Josephson array at offset charge 1/2 on the Shastry–Sutherland lattice: moment bootstrap

On the infinite Shastry–Sutherland lattice (a square lattice with orthogonal diagonals in every second square), each site has a phase θ and an integer charge n = −i∂/∂θ. A site has 4 square bonds and 1 diagonal bond. With ν = n − 1/2 and θ_ij = θ_i − θ_j,
H = ½ Σ ν_i² − (1/3) Σ_square cos θ_ij − (1/6) Σ_diagonal cos θ_ij.
Bound the ground-state energy per site, e.

Bounds and proved ranges are rounded outwards (lower ends down, upper ends up). Gaps come from the rounded bounds.

A first lower bound is an uncertainty relation. Let C + iS = (1/3) Σ_square exp i(θ − θ_j) + (1/6) exp i(θ − θ_diagonal) around a site, so that C² + S² ≤ 9/4. For A = ν − i(1/2)S, A†A ≥ 0 reads ν² ≥ ½C − ¼S². A site's energy is at least ½ν² − ½C ≥ (1/8)C² − ¼C − 9/32, so e ≥ −13/32. Using instead ν² ≥ 1/4 and C ≤ 3/2 gives −5/8.

Trial states give the upper bounds −0.1970 from a mean-field product with ⟨n⟩ = 0.50 and |⟨exp iθ⟩| = 0.74; −0.2049 from a product of clusters of 4 sites.

The bootstrap works with the moments of a large periodic lattice's ground state, which stays a ground state when averaged over the space group, complex conjugation, the global phase and (θ, ν) → (−θ, −ν). Let 1 be a neighbour of site 0 across a square bond and 2 be a neighbour across a diagonal bond, with a prime for another such neighbour, and average over the choices. Products are Weyl-ordered. Then
e = ½⟨ν²⟩ − (2/3)⟨cos(θ₀ − θ₁)⟩ − (1/12)⟨cos(θ₀ − θ₂)⟩.
Minimizing this under constraints that the ground state obeys gives a lower bound. For any operators O, the matrix ⟨O†O′⟩ is positive (positivity), and ⟨[H, O]⟩ = 0 (stationarity). As no O can lower the energy, the matrix G(O, O′) = ½⟨O†[H, O′] + O′†[H, O]⟩ is positive too (stability). For example,
⟨[H, ν₀ exp i(θ₀ − θ₁)]⟩ = −1/6 − ½⟨cos(θ₁ − θ₁′)⟩ − (1/12)⟨cos(θ₁ − θ₂)⟩ − ⟨ν₀ν₁ cos(θ₀ − θ₁)⟩ + ⟨ν₀² cos(θ₀ − θ₁)⟩ + (1/6)⟨cos(2θ₀ − 2θ₁)⟩ + ½⟨cos(2θ₀ − θ₁ − θ₁′)⟩ + (1/12)⟨cos(2θ₀ − θ₁ − θ₂)⟩ = 0
⟨[H, ν₀ exp i(θ₀ − θ₂)]⟩ = −1/12 − (2/3)⟨cos(θ₁ − θ₂)⟩ − ⟨ν₀ν₂ cos(θ₀ − θ₂)⟩ + ⟨ν₀² cos(θ₀ − θ₂)⟩ + (1/12)⟨cos(2θ₀ − 2θ₂)⟩ + (2/3)⟨cos(2θ₀ − θ₁ − θ₂)⟩ = 0
G(ν, ν) = (2/3)⟨cos(θ₀ − θ₁)⟩ + (1/12)⟨cos(θ₀ − θ₂)⟩
G(exp(iθ), exp(iθ)) = 1/2
G(ν exp(iθ), ν exp(iθ)) = 1/8 + (3/2)⟨ν²⟩ + (2/3)⟨cos(θ₀ − θ₁)⟩ + (1/12)⟨cos(θ₀ − θ₂)⟩
G(exp(iθ), ν exp(iθ)) = 1/4 + ⟨ν²⟩

The first rung is positivity for the operators 1, ν₀, and ν_j and exp ±iθ_0j for the 5 neighbours j of site 0. Later rungs add stationarity and stability, which grow with the moments in use, and these groups of operators (not counting any that the first rung has):
phases (17 operators): exp iθ within two steps
far (45 operators): ν and exp iθ_ij on bonds with an end within one step
two-step (42 operators): exp iθ_ik for two-step paths ijk that contain site 0
doubles (70 operators): exp 2iθ_ij on bonds at site 0, and exp ±i(θ_ji + θ_jk) for paths ijk that contain site 0
kicks (32 operators): exp iθ_i times 1, ν_i, ν_j or exp iθ_ij on the same bonds
currents (20 operators): ν_i exp ±iθ_ij there
integers: ⟨O†N(N − 1)O′⟩ is positive for phase factors O, as N = n₀ or n₀ + n_j is a whole number
Each dual certificate is checked in interval arithmetic. Its residual is controlled by a priori bounds from ⟨ν²⟩ ≤ 1.8, which holds because e is at most the energy of n = 0.

Each row keeps the earlier constraints. Where there was a choice, the first column shows the gap that each candidate would leave, and the best was taken. Gaps to −0.2049 are relative to the best trial state's gain over the state n = 0, which is 1/8 + 0.2049 = 0.3299.
gap if added | added | moments | largest matrix | e ≥ | gap | seconds (other candidates excluded)
– | first rung | 21 | 17 | −0.3249 | 36% | 0.01
phases 36%, far 32%, two-step 29%, doubles 22%, kicks 20%, currents 20%, integers 36%, stationarity 36%, stability 36% | kicks | 83 | 32 | −0.2715 | 20% | 0.03
phases 19%, far 18%, two-step 19%, doubles 20%, currents 20%, integers 20%, stationarity 20%, stability 20% | far | 179 | 62 | −0.2647 | 18% | 0.09
phases 18%, two-step 18%, doubles 18%, currents 16%, integers 18%, stationarity 17%, stability 18% | currents | 239 | 82 | −0.2583 | 16% | 0.2
phases 16%, two-step 15%, doubles 13%, integers 14%, stationarity 14%, stability 14% | doubles | 921 | 152 | −0.2478 | 13% | 2
phases 13%, two-step 12%, integers 12%, stationarity 13%, stability 12% | stability | 2141 | 152 | −0.2431 | 12% | 12
phases 12%, two-step 11%, integers 11%, stationarity 11% | integers | 2223 | 152 | −0.2412 | 11% | 13
phases 11%, two-step 11%, stationarity 11% | two-step | 2883 | 188 | −0.2404 | 11% | 26
phases 11%, stationarity 11% | stationarity | 2883 | 188 | −0.2397 | 11% | 30
– | phases | 2922 | 188 | −0.2397 | 11% | 33
The last rung has 194 stationarity equations. Its gap is 12% without currents, 12% without far, 12% without doubles and still 11% without any one of stability, integers, two-step, stationarity, kicks or phases.

Some optimal moments of the first and last rungs follow. They are uncertified, and quantities at an optimum use their unrounded values. Extremizing a moment on the last rung, with the energy held below the best trial state's, proves a range for it. A dash marks a first-rung moment that isn't in e, or a range that wasn't calculated.
moment | first rung | last rung | proved range
⟨ν²⟩ | 0.30 | 0.43 | 0.37 to 0.55
⟨cos(θ₀ − θ₁)⟩ | 0.63 | 0.61 | 0.52 to 0.65
⟨cos(θ₀ − θ₂)⟩ | 0.62 | 0.60 | 0.43 to 0.65
⟨ν₀ν₁⟩ | – | −0.068 | –
⟨cos(2θ₀ − 2θ₁)⟩ | – | 0.141 | –
At the last optimum, G(exp(iθ), ν exp(iθ))² ≤ G(exp(iθ), exp(iθ)) G(ν exp(iθ), ν exp(iθ)) reads 0.685² ≤ 0.500 × 1.23. In all, −0.2397 ≤ e ≤ −0.2049. Fitted to the last rung's moments, the operator A ≈ ν₀ − 0.31i Σ_square sin θ_0j − 0.23i Σ_diagonal sin θ_0j + 0.048i Σ_square sin 2θ_0j + 0.044i Σ_diagonal sin 2θ_0j has ⟨A†A⟩ = 0.019 before rounding, against 0.43 for its first term alone, so its square is a nearly tight constraint.

With kicks, far, currents, doubles and stability added, at other Josephson couplings:
factor | e ≥ | trial state's e | ⟨ν²⟩
1/4 | −0.011 | 0.067 | 0.005 to 0.32
1/2 | −0.058 | −0.011 | 0.01 to 0.40
2 | −0.743 | −0.709 | 0.52 to 0.78
4 | −1.897 | −1.830 | 0.87 to 1.12